Ground-state bootstrap of a Kerr oscillator with one-photon driving

A bosonic mode a has, with no cut-off on the number of quanta,
  H = a†²a² − 2a†a − (a† + a) − 0.1(a†³a + a†a³).
Bound its lowest eigenvalue E₀ on both sides.

Bounds, including derived ones, are rounded outwards (lower ones down, upper ones up). Widths and growth factors come from the printed numbers, and keep two significant digits.

Means are taken in a ground state, averaged over complex conjugation, so they are real. The equation of motion is
  [a, H] = −0.3a†²a + 2a†a² − 0.1a³ − 2a − 1
For y(m, n) = ⟨a†ᵐaⁿ⟩, stationarity is the recursion
  −0.1(m − 3n) y(m + 2, n) + 2(m − n) y(m + 1, n + 1) − 0.1(3m − n) y(m, n + 2) + 0.3n(n − 1) y(m + 1, n − 1) + (m − n)(m + n − 3) y(m, n) − 0.3m(m − 1) y(m − 1, n + 1) + n y(m, n − 1) − m y(m − 1, n) + 0.1n(n − 2)(n − 1) y(m, n − 2) − 0.1m(m − 2)(m − 1) y(m − 2, n) = 0
Some of its first cases, as ⟨[O, H]⟩ = 0, are
  O = a: −0.1⟨a³⟩ + 1.7⟨a†a²⟩ − 2⟨a⟩ − 1 = 0
  O = a²: −0.2⟨a⁴⟩ + 4⟨a†a³⟩ − 0.6⟨a†²a²⟩ − 2⟨a²⟩ − 0.6⟨a†a⟩ − 2⟨a⟩ = 0
  O = a†a²: 0.1⟨a†a⁴⟩ + 1.5⟨a†²a³⟩ − 0.6⟨a†a²⟩ + ⟨a²⟩ − 2⟨a†a⟩ = 0
  O = a³: −0.3⟨a⁵⟩ + 6⟨a†a⁴⟩ − 0.9⟨a†²a³⟩ − 1.8⟨a†a²⟩ − 3⟨a²⟩ − 0.6⟨a⟩ = 0
No operator lowers the ground energy, so ⟨O†[H, O]⟩ ≥ 0:
  O = a: 0.4⟨a†a³⟩ − 2⟨a†²a²⟩ + 2⟨a†a⟩ + ⟨a⟩ ≥ 0
  O = a†: −0.4⟨a†a³⟩ + 2⟨a†²a²⟩ − 0.6⟨a²⟩ + 2⟨a†a⟩ − ⟨a⟩ − 2 ≥ 0
  O = a†a: 0.4⟨a†a³⟩ + ⟨a⟩ ≥ 0
  O = a²: 0.8⟨a†²a⁴⟩ − 4⟨a†³a³⟩ + 0.6⟨a†a³⟩ + 2⟨a†²a²⟩ + 2⟨a†a²⟩ ≥ 0
  O = a†²: −0.8⟨a†²a⁴⟩ + 4⟨a†³a³⟩ − 4.6⟨a†a³⟩ + 22⟨a†²a²⟩ − 2⟨a†a²⟩ − 4.8⟨a²⟩ + 16⟨a†a⟩ − 4⟨a⟩ − 4 ≥ 0

For a short certificate, H equals −4.39 + v†Gv, where the positive pivots of G's Gaussian elimination show that it is a sum of squares:
  v = (a², a†a, a, a†, 1), G = [0.1143, −0.1, −0.1925, 0, 0.2818; −0.1, 0.8857, 0.6555, −0.463, −1.892; −0.1925, 0.6555, 0.6277, −0.2818, −1.488; 0, −0.463, −0.2818, 0.2706, 0.951; 0.2818, −1.892, −1.488, 0.951, 4.1194], pivots ≈ 0.11, 0.80, 0.0063, 0.0020, 0.016
So E₀ ≥ −4.39.

By themselves, squares O†O with O above degree 2 add nothing, since their leading terms can't cancel. They count in the rows that impose both ⟨O†O⟩ ≥ 0 and ⟨O†[H, O]⟩ ≥ 0. The table has the least and greatest ⟨H⟩ that the constraints allow, for all O up to a degree, from exactly checked semidefinite duals. The width between them is relative to 0.606, the best upper bound's gain over the best coherent state, whose energy is about −3.696.

constraints | free moments | lower | upper | width | seconds
squares only | 8 | −4.3122 | none | — | 0.01
both, degree 2 | 9 | −4.3122 | −1.757 | 4.2 | 0.03
both, degree 3 | 12 | −4.30243 | −4.2969 | 0.0091 | 0.05
both, degree 4 | 15 | −4.302248984 | −4.302248983 | 1.7×10⁻⁹ | 0.08

A trial state with 70 oscillator states gives E₀ ≤ −4.302248983. With constraints left out at degree 3, each bound's distance from the opposite end of the best interval, [−4.302248984, −4.302248983], grows by the factor in brackets:

restriction | lower | upper
O above degree 2 only annihilates | −4.3063 (×22) | −3.730 (×110)
O above degree 2 has at most one creation operator | −4.3059 (×20) | −4.089 (×40)
⟨O†[H, O]⟩ ≥ 0 only to degree 2, stationarity kept | −4.3040 (×9.7) | −4.188 (×21)
⟨O†O⟩ only to degree 2 | −4.3061 (×21) | −4.247 (×10)

With ⟨H⟩ at most the trial state's energy, the constraints bound other means, beside uncertified values.

mean of | certified at degree 3 | an optimum with squares only
a†a | [1.9621, 1.9633] | 1.96
a†²a² | [2.6133, 2.6161] | 2.60
a† + a | [2.5833, 2.5847] | 2.57
a†² + a² | [2.60094, 2.60158] | 2.56

The best coherent state, rounded to a = 1.3, gives E₀ ≤ −3.695. On the Fock states |0⟩, |1⟩, |2⟩, |3⟩, |4⟩,
  H = [0, −1, 0, 0, 0; −1, −2, −√2, −0.1√6, 0; 0, −√2, −2, −√3, −0.4√3; 0, −0.1√6, −√3, 0, −2; 0, 0, −0.4√3, −2, 4],
and the vector (0.18, 0.78, 1, 0.56, 0.22) gives E₀ ≤ −4.224. The ratio ⟨a†²a²⟩/⟨a†a⟩² is in [0.6779, 0.6796], so the number distribution is narrower than Poisson's. The variance of a + a† is in [0.844, 0.855], below the vacuum's 1.